The form factor and inner probability of an exciton in Haken's polaron potential, for l = 0

One particle moves in the 3D continuum with H = −½∇² + V, where V = −1/r − exp(−r)/(6r) − exp(−2r)/(6r). Its lowest state with angular momentum l = 0 is ψ, with energy E₀. Enclose the form factor F = ⟨sin(qr)/(qr)⟩ at q = 1 and the inner probability P that r < 3/2, using trial functions that are exp(−κr) times a polynomial of n terms. Bounds are rounded outwards. Widths are taken from the printed bounds; other table entries, intermediate steps and diagnostics use unrounded values.

The bound τ is rounded up, except where it multiplies another number. The table's energies E are rounded up too.

The exponentials are at most 1, so V ≥ −4/(3r), and the second l = 0 level is at least that Coulomb problem's, β = −2/9.

Take the radial trial function φ = (1 + r/20)g, with g = exp(−4r/3). Averages over the density g²r² are [rᵏ exp(−μr)] = (256/27)(k + 2)!/(8/3 + μ)^(k + 3). Hφ = hg, with h = 17/(60r) − 29/36 − 2r/45 + (−1/(6r) − 1/120) exp(−r) + (−1/(6r) − 1/120) exp(−2r). The squared norm is 1 + 9/80 + 27/6400 = 7147/6400, while [(1 + r/20)h] ≈ −0.712477 and [h²] ≈ 0.458023. So E ≈ −0.63801, which before rounding leaves the variance σ² ≈ 0.0030947. By Temple and Eckart, φ's angle to ψ has tan θ ≤ τ = σ/(β − E) = 0.055630/0.41579 ≈ 0.1338.

Expanding ⟨ψ|A|φ⟩ about either state shows that their means differ by at most τ(Δ + Δ_ψ), where Δ and Δ_ψ are the standard deviations of A in φ and ψ. For A = sin(r)/(r), φ has ⟨A⟩ ≈ 0.7549 and ⟨A²⟩ ≈ 0.62343, so Δ = 0.2314. The gap limits ψ's spread: Aψ's excited part has the energy ½⟨A′²⟩, so Δ_ψ² ≤ ⟨A′²⟩/(2(β − E)) ≤ 0.5484², as |A′| ≤ 1/2. So ⟨A⟩ ≤ 0.7549 + 0.1338×(0.2314 + 0.5484) ≈ 0.8593, and likewise ⟨A⟩ ≥ 0.650.

In φ, P = 1 − (101167/7147) exp(−4) ≈ 0.7407 = sin²(1.037). A projector's angle changes by at most θ ≤ 0.1331, so P lies in [0.617, 0.848].

Each row takes the round κ with the least τ, in a range set by a numerical estimate of ⟨r⟩, with round coefficients up to n = 2 and Ritz vectors beyond, all evaluated in exact rationals. The times leave out the search:
n | κ | ms | E | σ | τ | F in φ | in ψ | P in φ | in ψ
1 | 5/4 | 0.5 | −0.639342 | 0.0708 | 0.170 | 0.7432 | [0.609, 0.877] | 0.7229 | [0.562, 0.859]
2 | 4/3 | 1 | −0.638009 | 0.0556 | 0.134 | 0.7549 | [0.650, 0.860] | 0.7407 | [0.617, 0.848]
3 | 3/2 | 3 | −0.640043 | 0.00924 | 0.0222 | 0.7300 | [0.712, 0.748] | 0.7030 | [0.682, 0.723]
4 | no smaller τ found | – | – | – | – | – | – | – | –
6 | 8/5 | 10 | −0.640075 | 0.00150 | 0.00360 | 0.7291 | [0.7262, 0.7320] | 0.7028 | [0.6995, 0.7061]
8 | 5/3 | 13 | −0.640075 | 0.000183 | 0.000440 | 0.72910 | [0.72874, 0.72945] | 0.70282 | [0.70241, 0.70322]
12 | 7/4 | 35 | −0.640075 | 3.88×10⁻⁶ | 9.28×10⁻⁶ | 0.729097 | [0.729089, 0.729105] | 0.702817 | [0.702808, 0.702826]

The last intervals are 0.0022% and 0.0026% of their middles wide. Finite differences (uncertified) give F = 0.7291 and P = 0.7028, and the rest of the spectrum from −0.138, so β keeps 83% of the gap. The worked φ's true tan θ is 0.055, against 0.14. For F, the true Δ_ψ is 0.253, against the last row's bound of 0.547.